Binary alloy on the two-layer bcc(110) film, with V₁, V₁′, V₂ and W

The infinite two-layer bcc(110) film consists of the integer points (x, y, z) with z = 0 or 1 and x + y + z even, with metric R² = x² + 2y² + 2z². Each site has an occupation n = 0 or 1, and H = Σ V nᵢnⱼ + Σ W nᵢnⱼnₖ, counting each pair once, with couplings labelled by symmetry class. A solute atom has n = 1, and a host atom n = 0. W acts on every image of the triangle (0,0,0), (1,1,0), (1,0,1) (4 per site).

class | R² | example | pairs per site
1 | 3 | (0,0,0) to (1,1,0), Δz = 0 | 2
1′ | 3 | (0,0,0) to (1,0,1), Δz = ±1 | 1
2 | 4 | (0,0,0) to (0,1,1), Δz = ±1 | 1

Bound the least energy per site E₀ at each concentration θ from 0 to 1, for (V₁, V₁′, V₂, W) = (10, 11, 6, −1), (3, 3, 2, −1) and (3, −1, 1, 1).

With spatial averages θ = ⟨n⟩, P = ⟨nᵢnⱼ⟩ and T = ⟨nᵢnⱼnₖ⟩, the energy per site is E = 2V₁P₁ + V₁′P₁′ + V₂P₂ + 4WT. An inequality that holds in every state of a small cluster can be averaged over all the cluster's symmetry images. That makes it a linear constraint on these moments in any configuration, periodic or not. Below, a, b, c, … are the values on a cluster's sites, in order, and brackets give the classes of their pairs. Coexisting domains of two structures attain the chord between their points (θ, E). Kanamori's method proves a chord to be E₀ by writing E minus the chord as a sum of nonnegative terms.

For (10, 11, 6, −1), E = 20P₁ + 11P₁′ + 6P₂ − 4T. A search of periodic cells suggests these structures, with moments (θ, P₁, P₁′, P₂, T):
I: the pure host; (0, 0, 0, 0, 0); E = 0
II: solute atoms only where 2x + z ≡ 0 mod 4 (4-site cell); (1/4, 0, 0, 0, 0); E = 0
III: solute atoms only where x ≡ 0 mod 2 (4-site cell); (1/2, 0, 0, 1/2, 0); E = 3
IV: host atoms only where 2x + z ≡ 1 mod 4 (4-site cell); (3/4, 1/2, 1/2, 1/2, 1/4); E = 35/2
V: the pure solute; (1, 1, 1, 1, 1); E = 33

On the triangle a (0,0,0), b (1,1,0), c (1,0,1) [ac in class 1′; abc in T], L₁ = ⟨ac(1−b)⟩ = P₁′ − T ≥ 0.
Chord I–II is exact, as E = 4L₁ + 20P₁ + 7P₁′ + 6P₂ ≥ 0.
On the tetrahedron a (0,0,0), b (1,1,0), c (1,0,1), d (0,1,1) [ab, cd in class 1; ac, bd in 1′; ad, bc in 2], the integer N = a+b+c+d has ⟨N⟩ = 4θ and ⟨N²⟩ = 4θ + 4P₁ + 4P₁′ + 4P₂, so (N−1)(N−2) ≥ 0 gives L₂ = 1 − 4θ + 2P₁ + 2P₁′ + 2P₂ ≥ 0.
Chord II–III is exact, as E − (12θ − 3) = 4L₁ + 3L₂ + 14P₁ + P₁′ ≥ 0.
On (0,0,0), (1,0,1) [in class 1′], L₃ = ⟨(1−a)(1−b)⟩ = 1 − 2θ + P₁′ ≥ 0.
On (0,0,0), (1,1,0) [in class 1], L₄ = ⟨(1−a)(1−b)⟩ = 1 − 2θ + P₁ ≥ 0.
On (0,0,0), (1,1,0), (1,0,1) [ab in 1; ac in 1′; bc in 2; abc in T], L₅ = ⟨(1−a)(1−b)(1−c)⟩ = 1 − 3θ + P₁ + P₁′ + P₂ − T ≥ 0.
On the sites of L₂, N = a+b+c+d has ⟨N⟩ = 4θ and ⟨N²⟩ = 4θ + 4P₁ + 4P₁′ + 4P₂, so (N−2)(N−3) ≥ 0 gives L₆ = 3 − 8θ + 2P₁ + 2P₁′ + 2P₂ ≥ 0.
Chord III–IV is exact, as E − (58θ − 26) = 5L₃ + 14L₄ + 4L₅ + L₆ ≥ 0.
On (0,0,0), (0,1,1) [in class 2], L₇ = ⟨(1−a)(1−b)⟩ = 1 − 2θ + P₂ ≥ 0.
Chord IV–V is exact, as E − (62θ − 29) = 7L₃ + 16L₄ + 4L₅ + 2L₇ ≥ 0.

The formation energies E − 33θ are −33/4 (II), −27/2 (III) and −29/4 (IV). A linear program at fixed θ also bounds E₀, starting from the range that the one-site moment leaves each term alone (Fréchet's inequalities). The table gives its bound at the θ of II, III and IV as larger clusters are admitted, and the worst gap there, relative to the 23/4 by which III beats a random arrangement with the same θ, which has E = 35/4.

θ | 1/4 | 1/2 | 3/4 | gap
each term alone (Fréchet) | −1 | −2 | 31/2 | 87%
plus L on ≤ 3 sites | 0 | 3 | 35/2 | 0
plus L on ≤ 4 sites | 0 | 3 | 35/2 | 0

For (3, 3, 2, −1), E = 6P₁ + 3P₁′ + 2P₂ − 4T. The candidates are:
I: θ = 0, E = 0
II: θ = 1/4, E = 0
III: θ = 1/2, E = 1
V: θ = 1, E = 7

On (0,0,0), (1,1,0), (1,0,1) [ab in class 1; abc in T], L₈ = ⟨ab(1−c)⟩ = P₁ − T ≥ 0.
Chord I–II is exact, as E = 3L₁ + L₈ + 5P₁ + 2P₂ ≥ 0.
Chord II–III is exact, as E − (4θ − 1) = L₁ + L₂ + 3L₈ + P₁ ≥ 0.
Chord III–V is exact, as E − (12θ − 5) = L₃ + 2L₄ + 2L₅ + 2L₈ ≥ 0.
The formation energies E − 7θ are −7/4 (II) and −5/2 (III). At θ = 1/2 the linear program's bound, with Fréchet's inequalities always kept, drops from 1 to 1/2 without L₈. No other single L matters there.

For (3, −1, 1, 1), E = 6P₁ − P₁′ + P₂ + 4T. The candidates are:
I: θ = 0, E = 0
VI: solute atoms only where y ≡ 0 mod 2 (4-site cell); (1/2, 0, 1/2, 0, 0); E = −1/2
IV: θ = 3/4, E = 4
V: θ = 1, E = 10

On (0,0,0), (1,1,0), (1,0,1) [ac in 1′; bc in 2; abc in T], L₉ = ⟨c(1−a)(1−b)⟩ = θ − P₁′ − P₂ + T ≥ 0.
Chord I–VI is exact, as E + θ = L₉ + 6P₁ + 2P₂ + 3T ≥ 0.
Chord VI–IV is exact, as E − (18θ − 19/2) = 3L₄ + (3/2)L₆ + 2L₇ + 4L₉ ≥ 0.
Chord IV–V is exact, as E − (24θ − 14) = 3L₃ + 6L₄ + 5L₇ + 4L₉ ≥ 0.
The formation energies E − 10θ are −11/2 (VI) and −7/2 (IV).

The searches whose results were kept took 0.7 s.